The saturation field of the Kondo–Heisenberg model on the two-leg ladder

Spin-½ electrons move on an infinite one-dimensional lattice with sites A and B in each cell. Each site i also has a localized spin ½, labelled i′. Each cell's bonds, with the far end's cell offset in brackets, are of two types:
  α (legs): A–A(1), B–B(1)
  β (rungs): A–B
Each site has three bonds.

  H = Σ_bonds [−t T_ij + J′ S_i′·S_j′] + Σ_sites J_K S_i·S_i′,

with T_ij = Σ_σ (c†_iσ c_jσ + h.c.) and S_i the spin at i. Here t = 1, J′ = 0.5 and J_K = 6. There is n = 1 electron per site. A field adds −ω times the total Sᶻ. What is the least ω = ω_c at which the state with all spins up is a ground state?

Bounds are rounded outwards (lower ones down, upper ones up), and Lanczos's values of Δ up. Percentages come from the printed bounds.

A lower bound on ω_c. The polarized state cannot hop, and is an eigenstate of H with energy 1.6875 per site. If one flipped spin changes H by Δ, a dilute gas of them wins for ω < −Δ. Apply 3 S⁻_A − 2 S⁻_A′ − 3 S⁻_B + 2 S⁻_B′, summed over the cells R with phase exp(ikR) at k = π. Lanczos's recursion from this state has the diagonal elements −81/13, −537/715, ≈−4.7162, ≈−1.6473, ≈−4.0778 and squared couplings 1980/169, 36244/3025, ≈8.3460, ≈7.6457. Numbers marked ≈ are rounded from exact fractions, which the later steps use. Two vectors give Δ ≤ −7.8752, and further ones −8.6472, −8.9465 and −9.0437.
A larger basis has every configuration, up to translation, that H reaches in a few steps from a flip within one site. With 98 of them, the lowest Δ is about −6.790 at k = 0, −6.986 at π/6, −7.495 at π/3, −8.118 at π/2, −8.665 at 2π/3, −9.027 at 5π/6 and −9.153 at π. At k = π the proved bounds are:
steps | configurations | ω_c is at least
1 | 10 | 7.9871
2 | 18 | 8.7118
3 | 26 | 8.9728
4 | 34 | 9.0705
6 | 50 | 9.1320
9 | 74 | 9.1500
12 | 98 | 9.1529
The flip can also fall apart. A hole at k = π changes H by at most −4.5000, and a distant down electron at k = 0 by at most −4.5000, so ω_c ≥ 9, which is no better.

An upper bound. Spread the terms of one cell of H − ωSᶻ over equivalent places in a cluster operator h, or in several (I, II, …). The whole is then a positive sum of symmetric copies of these, so if all spins up is lowest in each, it is an exact ground state. The table has the least ω for which this was proved, with each type of term's total shared equally and with the shares optimized. In equal sharing, each of several clusters counts once for every symmetric copy that it has per cell. All sites are equivalent. Sites are named by position, so B1 is site B of cell 1.
row | sites | bonds | equal weights | optimized | excess over 9.1529 | seconds
(a) | A0 B0; A0 A1 | 1β; 1α | 9.893 | 9.893 | 8.1% | 0.1
(b) | A0 B0 A1 | 1α 1β | 10.437 | 9.661 | 5.6% | 0.2
(c) | A0 B0 A1 B1 | 2α 2β | 9.548 | 9.548 | 4.3% | 0.5
(d) | A0 A1 B1 A2 | 2α 1β | 10.537 | 9.531 | 4.1% | 0.6

Row (a), with sites numbered from 1 as listed, has bonds β 12 in I and α 12 in II. At ω = 9.9, take
  h on I = −T_12 + 4(S_1·S_1′ + S_2·S_2′)/2 + 0.5 S_1′·S_2′ − 6.6(Sᶻ_1 + Sᶻ_2)/2 − 6.6(Sᶻ_1′ + Sᶻ_2′)/2.
  h on II = −2 T_12 + 8(S_1·S_1′ + S_2·S_2′)/2 + S_1′·S_2′ − 13.2(Sᶻ_1 + Sᶻ_2)/2 − 13.2(Sᶻ_1′ + Sᶻ_2′)/2.
All spins up has −5.475 and −10.95. With Sᶻ lower by ½, 1, 3/2, … the lowest levels exceed that by about 0.15, 0.003, 1.68, 1.97, 4.98, 6.60, 10.05, 13.20 on I; 0.30, 0.005, 3.36, 3.95, 9.96, 13.21, 20.10, 26.40 on II. So ω_c ≤ 9.9. The table's 9.893 has a separate certificate, not shown, with less rounded coefficients.

Row (b) has bonds α 13, β 12. At ω = 9.67, take
  h = −2 T_13 − T_12 + 8.298 S_1·S_1′ − 0.188 S_2·S_2′ + 3.89 S_3·S_3′ + S_1′·S_3′ + 0.5 S_1′·S_2′ − 11.482 Sᶻ_1 − 1.49 Sᶻ_2 − 6.368 Sᶻ_3 − 12.797 Sᶻ_1′ − 0.25 Sᶻ_2′ − 6.293 Sᶻ_3′.
All spins up has −15.965. The levels exceed that by about 0.15, 0.006, 0.18, 0.05, 1.01, 1.76, 5.32, 6.69, 12.79, 17.28, 29.88, 38.68. So ω_c ≤ 9.67. The table's 9.661 has a separate certificate.

Row (c) has bonds α 13 24, β 12 34. At ω = 9.55, take
  h = −2(T_13 + T_24)/2 − (T_12 + T_34)/2 + 12(S_1·S_1′ + S_2·S_2′ + S_3·S_3′ + S_4·S_4′)/4 + (S_1′·S_3′ + S_2′·S_4′)/2 + 0.5(S_1′·S_2′ + S_3′·S_4′)/2 − 19.1(Sᶻ_1 + Sᶻ_2 + Sᶻ_3 + Sᶻ_4)/4 − 19.1(Sᶻ_1′ + Sᶻ_2′ + Sᶻ_3′ + Sᶻ_4′)/4.
All spins up has −15.725. The levels exceed that by about 0.14, 0.001, 0.88, 1.18, 2.86, 3.38, 5.42, 6.02, 10.20, 12.93, 17.19, 20.28, 24.76, 28.65, 33.56, 38.20. So ω_c ≤ 9.55. The table's 9.548 has a separate certificate.

Row (d) is best, and equal weights reach only 9.548. Result: 9.1529 ≤ ω_c ≤ 9.531. So no larger complex can lie more than 0.3781 per flip below the best of the trial states. The upper bound comes from row (d), by a separate certificate that is not shown.